A lower bound worked in full for singlet AsH₂⁺ with As–H1 at 2.6 Å, (4e, 4o)

The model geometry, chosen for the singlet, is C2v, with these bond lengths in Å: each As–H 1.53. Angle: H1–As–H2 91°. From there As–H1 is set to 2.6 Å, the pieces moving rigidly. H is the Coulomb Hamiltonian of 4 electrons in the 4 natural orbitals of a ¹A′ CASSCF/cc-pVTZ solution, with 15 inner orbitals (11 a′, 4 a″) kept full.

Orbitals (Cs labels; main atomic weights):
1 (a′): on As; As 4s 72%, As 4p 25%
2 (a′): σ(As–H1); As 4p 57%, H1 1s 42%
3 (a′): σ*(As–H1); H1 1s 56%, As 4p 41%
4 (a″): As 4pπ

With E_pq = Σ_σ a†_pσ a_qσ, and leaving out the constant energy of the nuclei and inner orbitals, H = Σ h_pq E_pq + ½ Σ (pq|rs)(E_pq E_rs − δ_qr E_ps). The integrals below, rounded to whole millihartrees (mEh), define this finite model, whose lower bounds say nothing about the continuum. Those not related to them by permutation symmetry are zero.
h₁₁ = −1910, h₂₂ = −1521, h₃₃ = −1398, h₄₄ = −1561, h₁₂ = 17, h₁₃ = −55, h₂₃ = 141
(11|11) = 481, (22|22) = 368, (33|33) = 404, (44|44) = 494, (11|22) = 306, (11|33) = 303, (11|44) = 464, (22|33) = 378, (22|44) = 293, (33|44) = 290
(12|12) = 43, (13|13) = 37, (14|14) = 110, (23|23) = 154, (24|24) = 14, (34|34) = 12
(11|12) = 19, (11|13) = 17, (11|23) = −99, (12|13) = −34, (12|22) = −23, (12|23) = −27, (12|33) = −23, (12|44) = 30, (13|22) = 10, (13|23) = −4, (13|33) = 9, (13|44) = 7, (14|24) = 18, (22|23) = 43, (23|33) = 67, (23|44) = −100, (24|34) = −12

Enclose its lowest singlet energy E by a trial state and a certificate short enough to check.

Energy bounds are rounded outwards (lower ones down, upper ones up), and floors on eigenvalues and the certificate's constant are rounded down. Gaps come from the printed energies.

The determinant Φ with occupations |2200⟩ has E₀ = 2h₁₁ + 2h₂₂ + (11|11) + (22|22) + 4(11|22) − 2(12|12) = −4875. These orthogonal functions have its spin:
E₃₂²Φ/2, with coupling to Φ (23|23) = 154, lies −2h₂₂ + 2h₃₃ − (22|22) + (33|33) − 4(11|22) + 4(11|33) + 2(12|12) − 2(13|13) = 282 above it
E₄₁²Φ/2, with coupling to Φ (14|14) = 110, lies −2h₁₁ + 2h₄₄ − (11|11) + (44|44) − 4(11|22) + 4(22|44) + 2(12|12) − 2(24|24) = 717 above it
E₃₁²E₄₂²Φ/4, with coupling to Φ 0
E₄₁E₄₂Φ, with squared norm 2 and coupling to Φ 2(14|24) = 36
On Φ and these, H − E₀ has the lower triangle [0; 154, 282; 110, 0, 717; 0, 110, 154, 991; 36, 0, −72, 8, 1110]. The coefficients 1, −0.44, −0.15, 0.07, −0.04 give E ≤ −4875 − 104.9592/1.2242 ≤ −4960.73. Full CI, which is numerically exact, gives E ≤ −4961.400, so the correlation energy E₀ − E is 86.400 mEh.

On 4 electrons, H is a sum over pairs of K = (h + h′)/3 + v, where h and h′ act on the pair's two electrons and v is their repulsion. A singlet has on average 3 singlet and 3 triplet pairs. Each costs at least K's lowest eigenvalue for its spin (the D condition). The normalized pair 11 has 2×(−1910)/3 + 481 = −792.3, and 12 has (−1910 − 1521)/3 + 306 ± 43. Here are K's blocks, as rounded lower triangles, each with a floor on its eigenvalues that was proved by exact elimination.
Singlet 11, 12, 13, 22, 23, 33, 44: [−792.3; 34.9, −794.7; −1.9, −86.0, −762.7; 43.0, −24.5, −38.2, −646.0; −48.1, −35.3, −21.3, 127.3, −441.0; 37.0, −5.7, −13.2, 154.0, 161.2, −528.0; 110.0, 25.5, 0, 14.0, −17.0, 12.0, −546.7] ≥ −888.9
Singlet 14, 24, 34: [−583.0; 53.7, −720.3; −11.3, −65.0, −684.3] ≥ −776.9
Triplet 12, 13, 23: [−880.7; −18.0, −836.7; −18.7, −13.3, −749.0] ≥ −890.6
Triplet 14, 24, 34: [−803.0; 17.7, −748.3; −11.3, −41.0, −708.3] ≥ −808.3
So E ≥ −3×888.9 − 3×890.6 = −5338.5, a gap of 436% of the correlation energy.

Holes give the Q condition. The full shell has the Fock elements F₁₁ = −1910 + 481 + 2×306 − 43 + 2×303 − 37 + 2×464 − 110 = 527, F₂₂ = −1521 + 368 + 2×306 − 43 + 2×378 − 154 + 2×293 − 14 = 590, F₃₃ = −1398 + 404 + 2×303 − 37 + 2×378 − 154 + 2×290 − 12 = 745, F₄₄ = −1561 + 494 + 2×464 − 110 + 2×293 − 14 + 2×290 − 12 = 891, F₁₂ = 13, F₁₃ = 32 and F₂₃ = −101, and the energy tr(h + F) = −3637. Its 4 holes have −F for h and the same repulsion, and form 3 singlet and 3 triplet pairs.
Singlet 11, 12, 13, 22, 23, 33, 44: [129.7; 20.7, −23.3; 9.0, −99.3, −84.0; 43.0, −38.7, −38.2, −25.3; −48.1, −27.7, −31.3, 108.4, 87.0; 37.0, −5.7, −2.4, 154.0, 142.4, −92.7; 110.0, 25.5, 0, 14.0, −17.0, 12.0, −100.0] ≥ −239.3
Singlet 14, 24, 34: [101.3; 43.7, −186.7; −3.7, −78.3, −243.3] ≥ −299.6
Triplet 12, 13, 23: [−109.3; −31.3, −158.0; −26.3, −23.3, −221.0] ≥ −238.5
Triplet 14, 24, 34: [−118.7; 7.7, −214.7; −3.7, −54.3, −267.3] ≥ −301.4
So E ≥ −3637 − 3×299.6 − 3×301.4 = −5440.0, a gap of 554%.

Subtracting squares first does better. Let γ_pq = ⟨E_pq⟩ and Γ_pq,rs = Σ_στ ⟨a†_pσ a†_qτ a_sτ a_rσ⟩ = Γ_qp,sr = Γ_rs,pq in a real state, so that ⟨H⟩ = Σ h_pq γ_pq + ½ Σ (pr|qs) Γ_pq,rs. ‖B‖² is ⟨B†B⟩ summed over any spin components, P†_pq = a†_p↑a†_q↓ + a†_q↑a†_p↓ (one term if p = q), and σ_pq = a†_p σ a_q with Pauli's matrices.
s₁ = ‖P†₂₂ + 0.73P†₂₃ + 0.42P†₃₃ − 0.33P†₁₂‖² = 2.46 − 0.1089γ₁₁ − 1.6418γ₂₂ − 0.7093γ₃₃ + 0.66γ₁₂ + 0.4818γ₁₃ − 2.0732γ₂₃ + 0.1089Γ₁₂,₁₂ + 0.1089Γ₁₂,₂₁ + 0.5Γ₂₂,₂₂ + 0.5329Γ₂₃,₂₃ + 0.5329Γ₂₃,₃₂ + 0.0882Γ₃₃,₃₃ − 0.66Γ₁₂,₂₂ − 0.4818Γ₁₂,₂₃ − 0.4818Γ₁₂,₃₂ − 0.2772Γ₁₂,₃₃ + 1.46Γ₂₂,₂₃ + 0.42Γ₂₂,₃₃ + 0.6132Γ₂₃,₃₃
s₂ = ‖P†₁₄‖² = 2 − γ₁₁ − γ₄₄ + Γ₁₄,₁₄ + Γ₁₄,₄₁
s₃ = ‖E₁₃ − 0.77E₁₂ − 0.33E₄₄ + 0.14E₃₁‖² = 0.0196γ₁₁ + 0.5929γ₂₂ + γ₃₃ + 0.1089γ₄₄ − 1.54γ₂₃ + 0.5929Γ₁₂,₂₁ + 1.0196Γ₁₃,₃₁ + 0.1089Γ₄₄,₄₄ − 0.2156Γ₁₁,₂₃ + 0.28Γ₁₁,₃₃ − 1.54Γ₁₂,₃₁ + 0.5082Γ₁₄,₂₄ − 0.7524Γ₁₄,₃₄
s₄ = ‖σ₁₁ + 0.11σ₁₃‖² = 3γ₁₁ + 0.0363γ₃₃ + 0.66γ₁₃ − 3Γ₁₁,₁₁ − 0.0242Γ₁₃,₁₃ − 0.0121Γ₁₃,₃₁ − 0.66Γ₁₁,₁₃
s₅ = ‖P†₁₁ − 0.88P†₂₃‖² = 2.5488 − γ₁₁ − 0.7744γ₂₂ − 0.7744γ₃₃ + 0.5Γ₁₁,₁₁ + 0.7744Γ₂₃,₂₃ + 0.7744Γ₂₃,₃₂ − 1.76Γ₁₁,₂₃
s₆ = ‖P†₁₁ + 0.22P†₄₄ + 0.08P†₁₂‖² = 1.0612 − 1.0064γ₁₁ − 0.0064γ₂₂ − 0.0484γ₄₄ − 0.16γ₁₂ + 0.5Γ₁₁,₁₁ + 0.0064Γ₁₂,₁₂ + 0.0064Γ₁₂,₂₁ + 0.0242Γ₄₄,₄₄ + 0.16Γ₁₁,₁₂ + 0.22Γ₁₁,₄₄ + 0.0352Γ₁₂,₄₄
s₇ = ‖P†₂₂ + 0.89P†₁₁ + 0.51P†₃₃‖² = 2.0522 − 0.7921γ₁₁ − γ₂₂ − 0.2601γ₃₃ + 0.39605Γ₁₁,₁₁ + 0.5Γ₂₂,₂₂ + 0.13005Γ₃₃,₃₃ + 0.89Γ₁₁,₂₂ + 0.4539Γ₁₁,₃₃ + 0.51Γ₂₂,₃₃
s₈ = ‖P†₂₂ − 0.9P†₁₃ + 0.87P†₁₂ + 0.51P†₃₃‖² = 4.3939 − 1.5669γ₁₁ − 1.7569γ₂₂ − 1.0701γ₃₃ − 1.74γ₁₂ + 0.918γ₁₃ + 1.566γ₂₃ + 0.7569Γ₁₂,₁₂ + 0.7569Γ₁₂,₂₁ + 0.81Γ₁₃,₁₃ + 0.81Γ₁₃,₃₁ + 0.5Γ₂₂,₂₂ + 0.13005Γ₃₃,₃₃ − 1.566Γ₁₂,₁₃ + 1.74Γ₁₂,₂₂ − 1.566Γ₁₂,₃₁ + 0.8874Γ₁₂,₃₃ − 1.8Γ₁₃,₂₂ − 0.918Γ₁₃,₃₃ + 0.51Γ₂₂,₃₃
s₉ = ‖E₁₄ + 0.31E₃₄ + 0.2E₄₁‖² = 0.04γ₁₁ + 1.0961γ₄₄ + 1.04Γ₁₄,₄₁ + 0.0961Γ₃₄,₄₃ + 0.4Γ₁₁,₄₄ + 0.124Γ₁₃,₄₄ + 0.62Γ₁₄,₄₃
s₁₀ = ‖P†₁₂ + 0.16P†₄₄ − 0.12P†₁₁‖² = 2.04 − 1.0144γ₁₁ − γ₂₂ − 0.0256γ₄₄ + 0.24γ₁₂ + 0.0072Γ₁₁,₁₁ + Γ₁₂,₁₂ + Γ₁₂,₂₁ + 0.0128Γ₄₄,₄₄ − 0.24Γ₁₁,₁₂ − 0.0192Γ₁₁,₄₄ + 0.32Γ₁₂,₄₄

In ⟨H⟩ − 102s₁ − 54s₂ − 22s₃ − 48.6s₄ − 38.8s₅ − 325.8s₆ − 40s₇ − 21s₈ − 38s₉ − 3s₁₀, these coefficients change:
constant: −2.46×102 − 2×54 − 2.5488×38.8 − 1.0612×325.8 − 2.0522×40 − 4.3939×21 − 2.04×3 ≥ −984.04
γ₁₁: −1910 + 0.1089×102 + 54 − 0.0196×22 − 3×48.6 + 38.8 + 1.0064×325.8 + 0.7921×40 + 1.5669×21 − 0.04×38 + 1.0144×3 ≈ −1558.33
γ₂₂: −1521 + 1.6418×102 − 0.5929×22 + 0.7744×38.8 + 0.0064×325.8 + 40 + 1.7569×21 + 3 ≈ −1254.55
γ₃₃: −1398 + 0.7093×102 − 22 − 0.0363×48.6 + 0.7744×38.8 + 0.2601×40 + 1.0701×21 ≈ −1286.49
γ₄₄: −1561 + 54 − 0.1089×22 + 0.0484×325.8 − 1.0961×38 + 0.0256×3 ≈ −1535.2
γ₁₂: 34 − 0.66×102 + 0.16×325.8 + 1.74×21 − 0.24×3 ≈ 54.63
γ₁₃: −110 − 0.4818×102 − 0.66×48.6 − 0.918×21 ≈ −210.5
γ₂₃: 282 + 2.0732×102 + 1.54×22 − 1.566×21 ≈ 494.46
Γ₁₁,₁₁: 240.5 + 3×48.6 − 0.5×38.8 − 0.5×325.8 − 0.39605×40 − 0.0072×3 ≈ 188.14
Γ₁₂,₁₂: 306 − 0.1089×102 − 0.0064×325.8 − 0.7569×21 − 3 ≈ 273.91
Γ₁₂,₂₁: 43 − 0.1089×102 − 0.5929×22 − 0.0064×325.8 − 0.7569×21 − 3 ≈ −2.13
Γ₁₃,₁₃: 303 + 0.0242×48.6 − 0.81×21 ≈ 287.17
Γ₁₃,₃₁: 37 − 1.0196×22 + 0.0121×48.6 − 0.81×21 ≈ −1.85
Γ₁₄,₁₄: 464 − 54 = 410
Γ₁₄,₄₁: 110 − 54 − 1.04×38 = 16.48
Γ₂₂,₂₂: 184 − 0.5×102 − 0.5×40 − 0.5×21 = 102.5
Γ₂₃,₂₃: 378 − 0.5329×102 − 0.7744×38.8 ≈ 293.6
Γ₂₃,₃₂: 154 − 0.5329×102 − 0.7744×38.8 ≈ 69.6
Γ₃₃,₃₃: 202 − 0.0882×102 − 0.13005×40 − 0.13005×21 ≈ 185.07
Γ₃₄,₄₃: 12 − 0.0961×38 ≈ 8.35
Γ₄₄,₄₄: 247 − 0.1089×22 − 0.0242×325.8 − 0.0128×3 ≈ 236.68
Γ₁₁,₁₂: 38 − 0.16×325.8 + 0.24×3 ≈ −13.41
Γ₁₁,₁₃: 34 + 0.66×48.6 ≈ 66.08
Γ₁₁,₂₂: 43 − 0.89×40 = 7.4
Γ₁₁,₂₃: −68 + 0.2156×22 + 1.76×38.8 ≈ 5.03
Γ₁₁,₃₃: 37 − 0.28×22 − 0.4539×40 ≈ 12.68
Γ₁₁,₄₄: 110 − 0.22×325.8 − 0.4×38 + 0.0192×3 ≈ 23.18
Γ₁₂,₁₃: −198 + 1.566×21 ≈ −165.11
Γ₁₂,₂₂: −46 + 0.66×102 − 1.74×21 = −15.22
Γ₁₂,₂₃: −54 + 0.4818×102 ≈ −4.86
Γ₁₂,₃₁: −68 + 1.54×22 + 1.566×21 ≈ −1.23
Γ₁₂,₃₂: 20 + 0.4818×102 ≈ 69.14
Γ₁₂,₃₃: −8 + 0.2772×102 − 0.8874×21 ≈ 1.64
Γ₁₂,₄₄: 36 − 0.0352×325.8 − 0.32×3 ≈ 23.57
Γ₁₃,₂₂: −54 + 1.8×21 = −16.2
Γ₁₃,₃₃: 18 + 0.918×21 ≈ 37.28
Γ₁₃,₄₄: −0.124×38 ≈ −4.71
Γ₁₄,₂₄: 60 − 0.5082×22 ≈ 48.82
Γ₁₄,₃₄: 14 + 0.7524×22 ≈ 30.55
Γ₁₄,₄₃: −0.62×38 = −23.56
Γ₂₂,₂₃: 86 − 1.46×102 = −62.92
Γ₂₂,₃₃: 154 − 0.42×102 − 0.51×40 − 0.51×21 = 80.05
Γ₂₃,₃₃: 134 − 0.6132×102 ≈ 71.45
Sharing each, unrounded, among its equal moments gives new integrals, and a new K.
Singlet 11, 12, 13, 22, 23, 33, 44: [−662.61; 3.40, −665.85; −2.89, −0.76, −662.96; 7.40, 2.11, −11.46, −631.37; 3.56, −2.94, −17.90, 72.05, −483.82; 12.68, 1.16, −23.26, 80.05, 167.07, −487.52; 23.18, 16.67, −3.33, 14.00, −16.97, 12.00, −550.11] ≥ −668.43
Singlet 14, 24, 34: [−604.70; 51.51, −622.92; −31.59, −29.59, −642.22] ≥ −666.93
Triplet 12, 13, 23: [−661.58; 0.47, −659.25; −1.92, −9.90, −623.02] ≥ −661.79
Triplet 14, 24, 34: [−637.66; 15.51, −650.92; −8.03, −5.59, −658.91] ≥ −661.79
So E ≥ −984.04 − 3×668.43 − 3×661.79 = −4974.70, a gap of 15%, and with the short trial state −4974.70 ≤ E ≤ −4960.73.

What each square buys, with the weights optimized afresh each time:
square | E ≥ with those up to it | E ≥ with all but it
s₁ | −5247 | −5133.9
s₂ | −5177 | −4996.0
s₃ | −5127.0 | −5005.2
s₄ | −5112.3 | −5098.7
s₅ | −5089.7 | −5001.9
s₆ | −5079.9 | −5076.5
s₇ | −5032.1 | −5030.1
s₈ | −4990.7 | −5014.0
s₉ | −4975.5 | −4989.0
s₁₀ | −4973.3 | −4975.5

A semidefinite program over all squares of aa, a†a† and a†a (DQG) certifies −4962.031 (a gap of 0.73%, in 0.05 s). Adding T1 and T2′, the sums of two squares of cubic operators whose three-electron terms cancel, gives −4961.401 (exact but for rounding).